Free energy of the three-state Potts model with couplings of both signs on the square lattice with two types of bond

The infinite square lattice has a site at each integer (x,y). Sites that differ by (1,0) share a bond of type 1, and those that differ by (0,1) share a bond of type 2. Each site has one of the colours a, b, c, and δᵢⱼ is 1 for equal colours and 0 otherwise. The Boltzmann weight has a factor (2/3)^δᵢⱼ for each bond of type 1 and 8^δᵢⱼ for each bond of type 2. Bound κ = lim Z^(1/N), where Z sums these weights on a rectangle of N sites with free boundaries. The free energy per site is −kT ln κ.

Bounds are rounded outwards (lower ones down, upper ones up), and the gaps between them come from the printed numbers.

Let λₙ and μₙ be the growth factors of Z per row on an open strip and on a cylinder, with rows of n sites along x. Building Z column by column instead uses a matrix S that is symmetric, because the weights are mirror symmetric. Rayleigh's principle for S, with half of a strip as trial vector, gives κ^(n−m) ≥ λₙ/λₘ for odd m < n, and tr Sⁿ gives κⁿ ≤ μₙ for even n (Calkin–Wilf).

Each growth factor is the top eigenvalue of a transfer matrix T. Rows equivalent under spatial symmetry or any permutation of the states form one class. Entry (i, j) sums the weights of all rows of class j that can follow one of class i.

Strip of 1, on a alone: λ₁ = 10.
Strip of 2, on aa, ab: 3T = [132 102; 34 249], so λ₂ = (381 + √27561)/6 ≈ 91.169.
Cylinder of 2, joined both ways round, on aa, ab: 9T = [264 306; 68 747], so μ₂ = (337 + √35169)/6 ≈ 87.422.
Strip of 3, on aaa, aab, aba, abc: 9T = [2056 1752 1314 432; 292 4104 873 1314; 292 1164 5283 1314; 96 1752 1314 4842] maps (15, 19, 28, 27) to (112584, 142278, 209898, 202254), so 142278/19 ≤ 9λ₃ ≤ 112584/15. Numerically, λ₃ ≈ 832.53.
Cylinder of 3, on aaa, aab, abc: 27T = [4112 7884 1296; 584 14058 3942; 192 7884 14526] maps (25, 41, 59) to (502508, 823556, 1185078), so 1185078/59 ≤ 27μ₃ ≤ 502508/25. Numerically, μ₃ ≈ 743.95.
Cylinder of 4, on aaaa, aaab, aabb, aabc, abab, abac: 81T = [65568 150048 18576 34560 20898 25920; 8336 188856 43272 87480 48681 65610; 2064 86544 157932 135108 12960 33858; 1280 58320 45036 304452 16929 97362; 2064 86544 11520 45144 342387 168804; 1280 58320 15048 129816 84402 359316] maps (3, 5, 4, 6, 11, 10) to (1717686, 2858847, 2362428, 3462135, 6210153, 5656110), so 6210153/11 ≤ 81μ₄ ≤ 2362428/4. Numerically, μ₄ ≈ 7026.1.

Each eigenvalue lies between a Rayleigh quotient and the largest ratio (Tv)ᵢ/vᵢ of a positive vector (Collatz–Wielandt), and what follows uses those enclosures unrounded, or the exact values. The table takes the best m, and gives the least gap so far in ln κ over the estimated entropy, Δ ≈ 0.54 per site.
n | m | κ ≥ | κ ≤ | gap/Δ | time
2 | 1 | 9.1169 | 9.3500 | 4.7% | <0.01 s
3 | 1 | 9.1242 | – | 4.5% | <0.01 s
4 | 3 | 9.1336 | 9.1555 | 0.44% | <0.01 s
5 | 3 | 9.1337 | – | 0.44% | <0.01 s
6 | 5 | 9.1340 | 9.1377 | 0.075% | 0.02 s
7 | 5 | 9.1340 | – | 0.075% | 0.01 s
8 | 7 | 9.13403 | 9.13478 | 0.015% | 0.1 s
9 | 7 | 9.13403 | – | 0.015% | 0.1 s
10 | 9 | 9.13403 | 9.13421 | 0.0036% | 2 s
11 | 9 | 9.13403 | – | 0.0036% | 2 s
12 | 11 | 9.134038 | 9.134079 | 0.00083% | 21 s

Parity matters here: μ₃^(1/3) = 9.061 is below κ. Strips and cylinders with rows along y give 9.13 ≤ κ ≤ 9.34 up to n = 8.

Altogether 2.2120078 ≤ ln κ ≤ 2.2120124. With all weights raised to the powers 1 ∓ 0.005, μ₁₂ gives κ ≤ 9.057978 and κ ≤ 9.211062. As ln κ is convex in that power, chords to κ ≥ 9.134038 bound its slope, the mean log weight per site: 1.6723 ≤ ⟨ln w⟩ ≤ 1.6795. So the entropy has 0.5325 ≤ ln κ − ⟨ln w⟩ ≤ 0.5398.